The best order of 6 unequal line charges in a linear harmonic trap

6 classical particles move on the x axis: 3 of kind A (charge q = 1, trap energy 0.5x²) and 3 of kind B (charge q = 4, trap energy 2x²). A pair at distance r adds −qq′ ln r. Find the order in the ground state, and enclose its energy E₀.

Bounds, including the cost of other orders, are rounded outwards (lower ones down, upper ones up), and the closest rival's energy down and its slack up. Percentages come from the printed bounds.

Clusters first. Write each trap energy as kx²/2. The k total 15, so Lagrange's identity bounds the trap energy below by Σ_pairs kk′r²/30, and each pair can be minimized alone.
pair | number | energy | best r | minimum
AA | 3 | (1/30)r² − ln r | 3.873 | −0.8540
AB | 9 | (2/15)r² − 4 ln r | 3.873 | −3.4161
BB | 3 | (8/15)r² − 16 ln r | 3.873 | −13.6644
So E₀ ≥ −74.31. The sum of a triple's three such pair energies has the minimum (certified as below) AAA −2.216 (×1), ABA −7.085 (×9), ABB −18.711 (×9), BBB −35.448 (×1). Each pair lies in 4 triples, and dividing the total by 4 gives E₀ ≥ −67.46. The 15 clusters of 4, divided by 6, give −62.38. The 6 clusters of 5, divided by 4, give −58.45.

In a fixed order each pair energy is convex in x′ − x, so it lies above its tangent at trial positions, a constant force qq′/r. The particles then decouple. With G the net force on one from the others, minimizing kx²/2 − Gx gives E ≥ E_trial − Σ (kx − G)²/(2k) for that whole order. Take AABBBA at −4.3, −3.4, −1.9, 0.3, 2.5, 4.2. For each later particle, a row gives the distance, the pair energy and the force on that particle.
A₁ | 0.9, 0.1054, 1.1111 | 2.4, −3.5019, 1.6667 | 4.6, −6.1042, 0.8696 | 6.8, −7.6677, 0.5882 | 8.5, −2.1401, 0.1176
A₂ | 1.5, −1.6219, 2.6667 | 3.7, −5.2333, 1.0811 | 5.9, −7.0998, 0.678 | 7.6, −2.0281, 0.1316
B₃ | 2.2, −12.6153, 7.2727 | 4.4, −23.7057, 3.6364 | 6.1, −7.2332, 0.6557
B₄ | 2.2, −12.6153, 7.2727 | 3.9, −5.4439, 1.0256
B₅ | 1.7, −2.1225, 2.3529
particle | G | kx | slack
A₁ | −4.3532 | −4.3 | 0.0014
A₂ | −3.4463 | −3.4 | 0.0011
B₃ | −7.2314 | −7.6 | 0.017
B₄ | 0.9251 | 1.2 | 0.0094
B₅ | 9.8224 | 10 | 0.0039
A₆ | 4.2834 | 4.2 | 0.0035
The rows' pair energies sum to −19.3085 − 15.9831 − 43.5542 − 18.0592 − 2.1225, and the trap adds 43.7450. The minimum for AABBBA is therefore in [−55.319, −55.282].

trial for AABBBA | lower | upper | gap/(Σ_pairs qq′)
equal spacing 1.7 from −4.65, matched to the equilibrium | −61.4 | −51.9 | 11%
equilibrium rounded to 0.1 | −55.319 | −55.282 | 0.043%
equilibrium rounded to 0.01 | −55.29374 | −55.29321 | 0.00061%
equilibrium rounded to 0.001 | −55.2933913 | −55.2933878 | 4.0×10⁻⁶%
Here Σ_pairs qq′ = 87. Measured from the final upper bound, the cluster bounds leave 22%, 14%, 8.1% and 3.6%.

The closest rival, ABABBA, taken at −4.2, −2.5, −1.1, 0.3, 2.5, 4.2, has the unbalanced forces −0.08, −0.016, 0.123, −0.038, −0.172, 0.083, so it can't go below its energy less its slack, −55.081 − 0.019 = −55.1. Certifying all 10 orders (up to reflection) at their equilibria, in interval arithmetic, took 0.02 s.
rank | order | spacings | E, at least
1 | AABBBA | 0.91, 1.53, 2.15, 2.20, 1.74 | −55.2933888
2 | ABABBA | 1.73, 1.42, 1.38, 2.19, 1.74 | −55.085
3 | AAABBB | 0.87, 0.77, 1.42, 2.13, 2.28 | −54.889
4 | AABBAB | 0.91, 1.53, 2.14, 1.40, 1.48 | −54.867
5 | AABABB | 0.91, 1.52, 1.38, 1.37, 2.27 | −54.806
6 | ABABAB | 1.73, 1.42, 1.37, 1.39, 1.48 | −54.655
7 | ABBAAB | 1.74, 2.18, 1.33, 0.70, 1.44 | −54.586
8 | ABAABB | 1.72, 1.37, 0.69, 1.33, 2.26 | −54.524
9 | BAABAB | 1.43, 0.70, 1.32, 1.38, 1.48 | −54.16
10 | BAAABB | 1.41, 0.67, 0.66, 1.31, 2.26 | −54.00
The first equilibrium's energy is at most −55.2933887. So −55.2933888 ≤ E₀ ≤ −55.2933887, and the ground state is AABBBA. Any inequivalent order costs at least 0.20 more, about 0.23% of Σ_pairs qq′.